Free energy of a spin-1/2 Heisenberg cluster of seven sites

Quantum spins a, b, c, d, e, f, g of size 1/2 have H = ΣJ S·S′ = a·c + a·f + b·c + c·d + e·f + f·g − d·g. With ħ and Boltzmann's constant 1, bound F = −T ln Z at T = 1.

Bounds are rounded outwards (lower ones down, upper ones up), and the gaps between them come from the printed numbers.

There are 2⁷ = 128 states. With X = S(S + 1) = 3/4, the means mₙ of Hⁿ over them are m₁ = 0, m₂ = ΣJ²XX′/3 = (6×(3/4)² + (3/4)²)/3 = 21/16 and, with no triangles, m₃ = −ΣJ³XX′/6 = −(6×(3/4)² − (3/4)²)/6 = −15/32. Exact integer traces give the next ones as 1065/256, −1095/256, 79341/4096, −262269/8192.

Adding angular momenta, c·(a + b + d) ≥ −5/4, f·(a + e + g) ≥ −5/4 and −d·g ≥ −1/4, so H ≥ −11/4. Likewise c·(a + b + d) ≤ 3/4, f·(a + e + g) ≤ 3/4 and −d·g ≤ 3/4, so H ≤ 9/4.

Z/128 is the mean over the spectrum of φ(x) = exp(−x), whose derivatives alternate in sign. A Gauss, Radau or Lobatto rule replaces the spectrum by a few weighted nodes with the same first K moments. It fixes none, one or both of those two ends as nodes, and the others are the roots of an orthogonal polynomial. By Hermite's remainder it overestimates Z if it has a node at −11/4, and otherwise underestimates it.
K = 2: Radau gives (21/142) φ(−11/4) + (121/142) φ(21/44) ≈ 2.313 + 0.529, so F ≥ −5.897.
   Radau gives (27/34) φ(−7/12) + (7/34) φ(9/4) ≈ 1.42306 + 0.02170, so F ≤ −5.219.
K = 3: Lobatto gives (17/188) φ(−11/4) + 0.7856 φ(−1/26) + (59/476) φ(9/4) ≈ 1.4145 + 0.8164 + 0.0131, so F ≥ −5.661.
   Gauss, from the roots of 112x² + 40x − 147, gives 0.4230 φ((−5 − √1054)/28) + 0.5770 φ((−5 + √1054)/28) ≈ 1.612 + 0.216, so F ≤ −5.455.
K = 4: Radau, from the roots of 4720x² − 2576x − 4161, gives 0.05267 φ(−11/4) + 0.5318 φ(−0.7049) + 0.4155 φ(1.251) ≈ 0.824 + 1.076 + 0.119, so F ≥ −5.555.
   Radau, from the roots of 1360x² + 1648x − 1107, gives 0.279421 φ(−1.69265) + 0.6491 φ(0.4809) + (113/1581) φ(9/4) ≈ 1.5183 + 0.4013 + 0.0075, so F ≤ −5.508.
K = 5: Lobatto, from the roots of 37168x² + 4808x − 31801, gives 0.04179 φ(−11/4) + 0.41557 φ(−0.9919) + 0.50006 φ(0.8626) + 0.042575 φ(9/4) ≈ 0.654 + 1.121 + 0.211 + 0.004, so F ≥ −5.541.
   Gauss, from the roots of 10848x³ + 10400x² − 30670x − 8565, gives 0.143106 φ(−2.11770) + 0.5434 φ(−0.2623) + 0.3135 φ(1.421) ≈ 1.189 + 0.706 + 0.076, so F ≤ −5.530.
K = 6: Radau, from the roots of x³ − 0.41283x² − 2.0787x + 0.41955, gives 0.033236 φ(−11/4) + 0.26485 φ(−1.3529) + 0.4750 φ(0.1978) + 0.2269 φ(1.568) ≈ 0.5199 + 1.0246 + 0.3898 + 0.0473, so F ≥ −5.536.
   Radau, from the roots of x³ + 1.8142x² − 1.7906x − 1.4859, gives 0.09855 φ(−2.311) + 0.4680 φ(−0.5911) + 0.40512 φ(1.0878) + 0.02832 φ(9/4) ≈ 0.994 + 0.845 + 0.137 + 0.003, so F ≤ −5.534.

Twenty traces took <0.01 s. Gaps are relative to −T ln 128 − F, which is 0.683 at the last row's midpoint.
K | F ≥ | F ≤ | gap
6 | −5.5360 | −5.5343 | 0.25%
7 | −5.53537 | −5.53512 | 0.037%
8 | −5.535230 | −5.535199 | 0.0045%
9 | −5.5352193 | −5.5352155 | 0.00056%
10 | −5.53521704 | −5.53521666 | 5.6×10⁻⁵%
For the lower bound at K = 6, the bond-by-bond floor −19/4 gives −5.5397, and the floor −2.66 from a certified diagonalization gives −5.5358.

The susceptibility has χT = tr M²e^(−H/T)/Z, with M = ΣSᶻ. The same rules bound that trace, on the spectrum weighted by M², and it is divided by the opposite bound on Z. The mean of M² over all states is ΣX/3 = 7/4, that of M²H is (2/9)ΣJXX′ = 5/8, and higher powers of H give 139/64, 55/64, 5919/1024, −1865/2048. With K = 12:
T | F ≥ | F ≤ | χT ≥ | χT ≤
4 | −19.577 | −19.576 | 1.591 | 1.592
2 | −10.046 | −10.045 | 1.438 | 1.439
1 | −5.536 | −5.535 | 1.191 | 1.192
1/2 | −3.671 | −3.670 | 1.001 | 1.002
1/4 | −3.049 | −3.047 | 1.097 | 1.102